A trapped particle with a non-parabolic dispersion

(a) A particle in three dimensions has the energy K + 9r², with ħ = 1 and K = 9p³/4 + 81p, where p is the size of its momentum. Enclose its lowest level, written 9E₀.
(b) Enclose its lowest level with angular momentum ℓ = 1, written 9E₀. The rest is as in (a).
(c) Enclose its lowest level with angular momentum ℓ = 3, written 9E₀. The rest is as in (a).

Bounds are rounded outwards (lower ones down, upper ones up). Gaps and percentages come from the rounded numbers as printed.

(a) In momentum space the trap acts as the kinetic energy and K as the potential. Renaming p as r and dividing by 9 gives H = −∇² + V. Here V = r³/4 + 9r. The ground state has no node, so work among radial states. Here ∇²ψ = ψ″ + 2ψ′/r, with weight r².

For real W(r), integrating ‖ψ′ + Wψ‖² by parts gives H = A†A + U, with A = d/dr + W and U = V + div W − W², where div W = W′ + 2W/r (it is enough to treat ψ that vanish near r = 0). As A†A ≥ 0, E₀ ≥ inf U, and a number lies under U if the difference can be written with no negative term.

With W = a, U = r³/4 + 9r − a² + 2a/r, and inf U is largest near a = 1.67. For W = 2,
  div W = 4/r and W² = 4
  U = r³/4 + 9r − 4 + 4/r
  r(U − 8) = r⁴/4 + 9r² − 12r + 4 = 9(r − 2/3)² + r⁴/4 ≥ 0
so E₀ ≥ 8.

With W = br + a, U = r³/4 − b²r² + (9 − 2ab)r + 3b − a² + 2a/r, and inf U is largest near a = 0.715 and b = 1.54. For W = 3r/2 + 3/4,
  div W = 9/2 + 3/(2r) and W² = 9r²/4 + 9r/4 + 9/16
  U = r³/4 − 9r²/4 + 27r/4 + 63/16 + 3/(2r)
  r(U − 389/40) = r⁴/4 − 9r³/4 + 27r²/4 − 463r/80 + 3/2 = (1/4)(r² − 9r/2 + 9/4)² + (9/16)(r − 29/45)² + 11/14400 ≥ 0
so E₀ ≥ 389/40 = 9.725.

Upper bound. The mean energy of any trial state is at least E₀. The state ψ = e^(−a²r²/2) has ⟨rⁿ⁺²⟩/⟨rⁿ⟩ = (n + 3)/(2a²) and ⟨r⟩ = 2/(√π·a), and kinetic energy 3a²/2. So ⟨H⟩ = 3a²/2 + 1/(√π·a³) + 18/(√π·a), which has a minimum near a = 1.54, and a = 3/2 gives E₀ ≤ 27/8 + 8/(27√π) + 12/√π < 10.313.

So 9.725 ≤ E₀ ≤ 10.313, a gap of 5.7% of the zero-point energy. Numerically (uncertified) E₀ ≈ 10.2837. On the same scale the lower bounds 8.000 and 9.725 miss it by 22% and 5.4%, and the upper by 0.28%.

(b) Here V = r³/4 + 9r. Writing ψ = rYf(r), with Y a spherical harmonic, makes f a radial function in 5 dimensions, with ∇²f = f″ + 4f′/r and weight r⁴.

For real W(r), integrating ‖f′ + Wf‖² by parts gives H = A†A + U, with A = d/dr + W and U = V + div W − W², where div W = W′ + 4W/r (it is enough to treat f that vanish near r = 0).

With W = a, U = r³/4 + 9r − a² + 4a/r, and inf U is largest near a = 2.13. For W = 2,
  div W = 8/r and W² = 4
  U = r³/4 + 9r − 4 + 8/r
  r(U − 105/8) = r⁴/4 + 9r² − 137r/8 + 8 = r(r − 1)²(r/4 + 1/2) + (39/4)(r − 47/52)² + 29/832 ≥ 0
so E₀ ≥ 105/8 = 13.125.

With W = br + a, U = r³/4 − b²r² + (9 − 2ab)r + 5b − a² + 4a/r, and inf U is largest near a = 0.686 and b = 1.51. For W = 3r/2 + 7/10,
  div W = 15/2 + 14/(5r) and W² = 9r²/4 + 21r/10 + 49/100
  U = r³/4 − 9r²/4 + 69r/10 + 701/100 + 14/(5r)
  r(U − 367/25) = r⁴/4 − 9r³/4 + 69r²/10 − 767r/100 + 14/5 = (1/4)(r² − 9r/2 + 16/5)² + (19/80)(r − 94/95)² + 71/9500 ≥ 0
so E₀ ≥ 367/25 = 14.68.

Upper bound. The state f = e^(−a²r²/2) has ⟨rⁿ⁺²⟩/⟨rⁿ⟩ = (n + 5)/(2a²) and ⟨r⟩ = 8/(3√π·a), and kinetic energy 5a²/2. So ⟨H⟩ = 5a²/2 + 2/(√π·a³) + 24/(√π·a), which has a minimum near a = 1.45, and a = 17/12 gives E₀ ≤ 1445/288 + 3456/(4913√π) + 288/(17√π) < 14.973.

So 14.680 ≤ E₀ ≤ 14.973, a gap of 2.0% of the height above the bottom of the well. Numerically (uncertified) E₀ ≈ 14.9460. On the same scale the lower bounds 13.125 and 14.680 miss it by 12% and 1.8%, and the upper by 0.18%.

(c) Here V = r³/4 + 9r. Writing ψ = r³Yf(r), with Y a spherical harmonic, makes f a radial function in 9 dimensions, with ∇²f = f″ + 8f′/r and weight r⁸.

For real W(r), integrating ‖f′ + Wf‖² by parts gives H = A†A + U, with A = d/dr + W and U = V + div W − W², where div W = W′ + 8W/r (it is enough to treat f that vanish near r = 0).

With W = a, U = r³/4 + 9r − a² + 8a/r, and inf U is largest near a = 2.77. For W = 3,
  div W = 24/r and W² = 9
  U = r³/4 + 9r − 9 + 24/r
  r(U − 64/3) = r⁴/4 + 9r² − 91r/3 + 24 = (1/4)(r² − 7/3)² + (61/6)(r − 91/61)² + 29/2196 ≥ 0
so E₀ ≥ 64/3 > 21.333.

With W = br + a, U = r³/4 − b²r² + (9 − 2ab)r + 9b − a² + 8a/r, and inf U is largest near a = 0.579 and b = 1.50. For W = 3r/2 + 23/40,
  div W = 27/2 + 23/(5r) and W² = 9r²/4 + 69r/40 + 529/1600
  U = r³/4 − 9r²/4 + 291r/40 + 21071/1600 + 23/(5r)
  r(U − 2291/100) = r⁴/4 − 9r³/4 + 291r²/40 − 3117r/320 + 23/5 = (1/4)(r² − 9r/2 + 21/5)² + (9/80)(r − 31/24)² + 59/25600 ≥ 0
so E₀ ≥ 2291/100 = 22.91.

Upper bound. The state f = e^(−a²r²/2) has ⟨rⁿ⁺²⟩/⟨rⁿ⟩ = (n + 9)/(2a²) and ⟨r⟩ = 128/(35√π·a), and kinetic energy 9a²/2. So ⟨H⟩ = 9a²/2 + 32/(7√π·a³) + 1152/(35√π·a), which has a minimum near a = 1.36, and a = 11/8 gives E₀ ≤ 1089/128 + 16384/(9317√π) + 9216/(385√π) < 23.006.

So 22.910 ≤ E₀ ≤ 23.006, a gap of 0.42% of the height above the bottom of the well. Numerically (uncertified) E₀ ≈ 22.9912. On the same scale the lower bounds 21.333 and 22.910 miss it by 7.2% and 0.35%, and the upper by 0.064%.